A lower bound from overlapping impurity models for a 15-site piece of the square lattice in the Hubbard model

The sites, with one orbital each, lie on a square grid:

             1
 2   3       4
 5   6   7   8   9
        10  11  12
        13  14  15

The 19 nearest-neighbour bonds are 2–3, 5–6–7–8–9, 10–11–12, 13–14–15, 1–4, 2–5, 3–6, 4–8, 7–10, 8–11, 9–12, 10–13, 11–14 and 12–15. The Hamiltonian is H = −t Σ hᵢⱼ + U Σ nᵢ↑nᵢ↓, where hᵢⱼ = Σσ (c†ᵢσ cⱼσ + h.c.) hops along a bond. Here t = 1 and U = 2, so energies are in units of t.

We bound E₀, the lowest energy of this finite lattice model with 13 electrons, by writing H as small impurity models plus free electrons.

Bounds are rounded outwards (lower ones down, upper ones up). Gaps and their percentages come from the printed numbers.

The one-electron levels are ±2.924, ±2.149, ±1.666, ±1.414, ±0.950, ±0.389 and 0 (three times), so 13 free electrons leave an open shell, with one in the three orbitals at 0. The best determinant found gives −13.620 and a matrix-product state of bond dimension 320 gives E₀ ≤ −14.417. The difference, 0.797, serves as the correlation energy.

Let P be the spin-summed density matrix of free electrons at a temperature τ. For τ = 0.2, the best of seven tried for single sites, the chemical potential is −0.21 and the occupations, each rounded from its full value, are over 1.99 (×4), 1.95, 1.41, 0.51 (×3), 0.09, 0.01 and under 0.01 (×4). In P, site i is tied to just one other orbital, its bath fᵢ ∝ Σ Pᵢⱼcⱼ over j ≠ i. Since 2n↑n↓ = (n − 1)² + (n − 1), we take from H, for each site, the two-orbital piece (nᵢ − 1)² − vΣσ(c†ᵢσfᵢσ + h.c.) + a(nᵢ − 1) + b(Σσ f†ᵢσfᵢσ − 1), with fᵢ normalized. What remains has no interaction, and the lowest energies of all the parts add up to a lower bound, although the fᵢ overlap. A piece's lowest energy is taken over all electron numbers. Below, fᵢ is row i of 100P, rounded and without its smallest entries, for the first of the equivalent sites; v, a and b are tuned; and the slack is the piece's mean in the symmetry-averaged trial state less its bound.

sites | fᵢ ∝ | v | a | b | energy ≥ | slack
1 | 83c₄ − 16c₉ − 11c₇ + 11c₈ − 10c₁₂ − 9c₁₁ + 9c₁₅ − 8c₁₀ + 8c₁₄ + 6c₁₃ + 3c₂ − 3c₆ | 0.27 | 0.29 | −0.05 | −0.2516 | 0.057
2 | 56c₃ + 56c₅ − 29c₇ − 13c₁₅ + 11c₁₁ + 10c₆ + 6c₁₃ + 5c₉ + 4c₄ − 4c₁₀ + 3c₁ − 3c₈ + 3c₁₄ | 0.21 | 0.55 | 0.1 | −0.1758 | 0.128
3, 5 | 56c₂ + 41c₆ + 24c₅ − 6c₁₀ − 4c₈ + 3c₁₄ | 0.28 | 0.35 | −0.26 | −0.3074 | 0.104
4 | 83c₁ + 48c₈ − 15c₁₂ − 13c₁₀ + 7c₁₄ − 6c₆ + 4c₂ | 0.62 | 0.73 | 0.5 | −0.8461 | 0.027
6 | 61c₇ + 41c₃ + 41c₅ − 17c₁₁ + 17c₁₅ + 10c₂ − 9c₁₃ − 7c₉ − 6c₄ + 4c₁₀ − 3c₁ + 3c₈ − 3c₁₄ | 0.25 | 0.42 | 0 | −0.2301 | 0.127
7 | 61c₆ + 46c₁₀ + 39c₈ − 29c₂ − 14c₁₄ − 11c₁ − 11c₁₂ − 8c₁₅ + 5c₁₁ + 3c₉ + 3c₁₃ | 0.37 | 0.34 | −0.06 | −0.4192 | 0.109
8 | 48c₄ + 48c₉ + 39c₇ + 35c₁₁ − 18c₁₅ − 13c₁₃ + 11c₁ + 10c₁₂ + 9c₁₀ − 9c₁₄ − 4c₃ − 4c₅ − 3c₂ + 3c₆ | 0.42 | 0.2 | −0.24 | −0.5105 | 0.107
9 | 56c₁₂ + 48c₈ − 21c₁₄ − 17c₁₃ − 16c₁ + 14c₁₁ − 13c₁₀ − 7c₆ + 5c₂ + 4c₁₅ + 3c₇ | 0.2 | 0.37 | −0.11 | −0.1654 | 0.125
10 | 54c₁₃ + 46c₇ + 41c₁₁ − 24c₁₅ − 13c₄ − 13c₉ + 11c₁₄ + 9c₈ − 9c₁₂ − 8c₁ − 6c₃ − 6c₅ − 4c₂ + 4c₆ | 0.37 | 0.17 | −0.27 | −0.4249 | 0.106
11 | 41c₁₀ + 35c₈ + 35c₁₂ + 32c₁₄ − 17c₆ + 14c₉ + 14c₁₃ + 11c₂ − 9c₁ + 7c₁₅ + 5c₇ | 0.2 | 0.38 | −0.15 | −0.1758 | 0.149
12 | 56c₉ + 53c₁₅ + 35c₁₁ − 20c₁₃ − 15c₄ − 11c₇ − 10c₁ + 10c₈ + 10c₁₄ − 9c₁₀ | 0.4 | 0.22 | −0.23 | −0.4775 | 0.099
13 | 54c₁₀ + 53c₁₄ − 20c₁₂ − 17c₉ + 14c₁₁ − 13c₈ − 9c₆ + 6c₁ + 6c₂ + 3c₇ + 3c₁₅ | 0.23 | 0.36 | −0.17 | −0.2151 | 0.117
14 | 56c₁₅ + 53c₁₃ + 32c₁₁ − 21c₉ − 14c₇ + 11c₁₀ + 10c₁₂ − 9c₈ + 8c₁ + 7c₄ + 3c₂ + 3c₃ + 3c₅ − 3c₆ | 0.35 | 0.29 | −0.17 | −0.3944 | 0.098
15 | 56c₁₄ + 53c₁₂ − 24c₁₀ − 18c₈ + 17c₆ − 13c₂ + 9c₁ − 8c₇ + 7c₁₁ + 4c₉ + 3c₁₃ | 0.2 | 0.52 | 0.1 | −0.1623 | 0.144

The 15 pieces add up to at least −5.0635. H's one-body matrix less theirs has eigenvalues e = −2.1796, −1.5280, −1.1189, −0.7100, −0.5115, −0.5086, −0.5066, −0.5047, −0.5045, −0.5023, −0.4552, 0.5610, 0.7450, 1.3096 and 2.1442, and the remainder is Σ e(n − 1) over those orbitals, plus (U/2)(13 − 15) = −2. With 13 electrons Σ e(n − 1) is at least −9.350, so E₀ ≥ −2 − 9.35 − 5.0635 = −16.4135. The 15 pieces' slacks add up to 1.601, which is 80% of the 1.9965 between this and the upper bound.

With P unrounded, τ sets how far the baths reach. A piece can also be a bond with its baths (orthogonalized to it and each other), any one-body terms and tuned shares of U. Each bound is found and verified in about 0.4 s for sites and 2.3 s for bonds, and gaps are shares of the correlation energy.

τ | neighbours' share of Σ Pᵢⱼ², i ≠ j | E₀ ≥ from 15 sites | gap | E₀ ≥ from 19 bonds | gap
0.1 | 81% | −16.515 | 263% | −15.573 | 145%
0.2 | 86% | −16.386 | 247% | −15.556 | 143%
0.3 | 89% | −16.390 | 248% | −15.517 | 138%
0.5 | 93% | −16.528 | 265% | −15.461 | 131%
0.7 | 96% | −16.630 | 278% | −15.450 | 130%
1 | 98% | −16.743 | 292% | −15.466 | 132%
2 | 99.6% | −16.905 | 312% | −15.529 | 140%

Without baths, the bounds and gaps are −18.987 (573%) for sites, −17.789 (423%) for bonds and −16.890 (310%) for triples. At best, −15.450 ≤ E₀ ≤ −14.417. At other U, the best of those temperatures give:

U | best determinant | E₀ ≤ | τ | E₀ ≥ from sites | gap | τ | E₀ ≥ from bonds | gap
0.5 | −17.610 | −17.665 | 0.1 | −18.000 | 609% | 0.1 | −17.850 | 336%
1 | −16.244 | −16.466 | 0.1 | −17.298 | 375% | 0.1 | −16.902 | 196%
4 | −9.874 | −11.607 | 0.7 | −15.048 | 199% | 1 | −13.166 | 90%
8 | −6.630 | −8.824 | 2 | −13.457 | 211% | 1 | −11.039 | 101%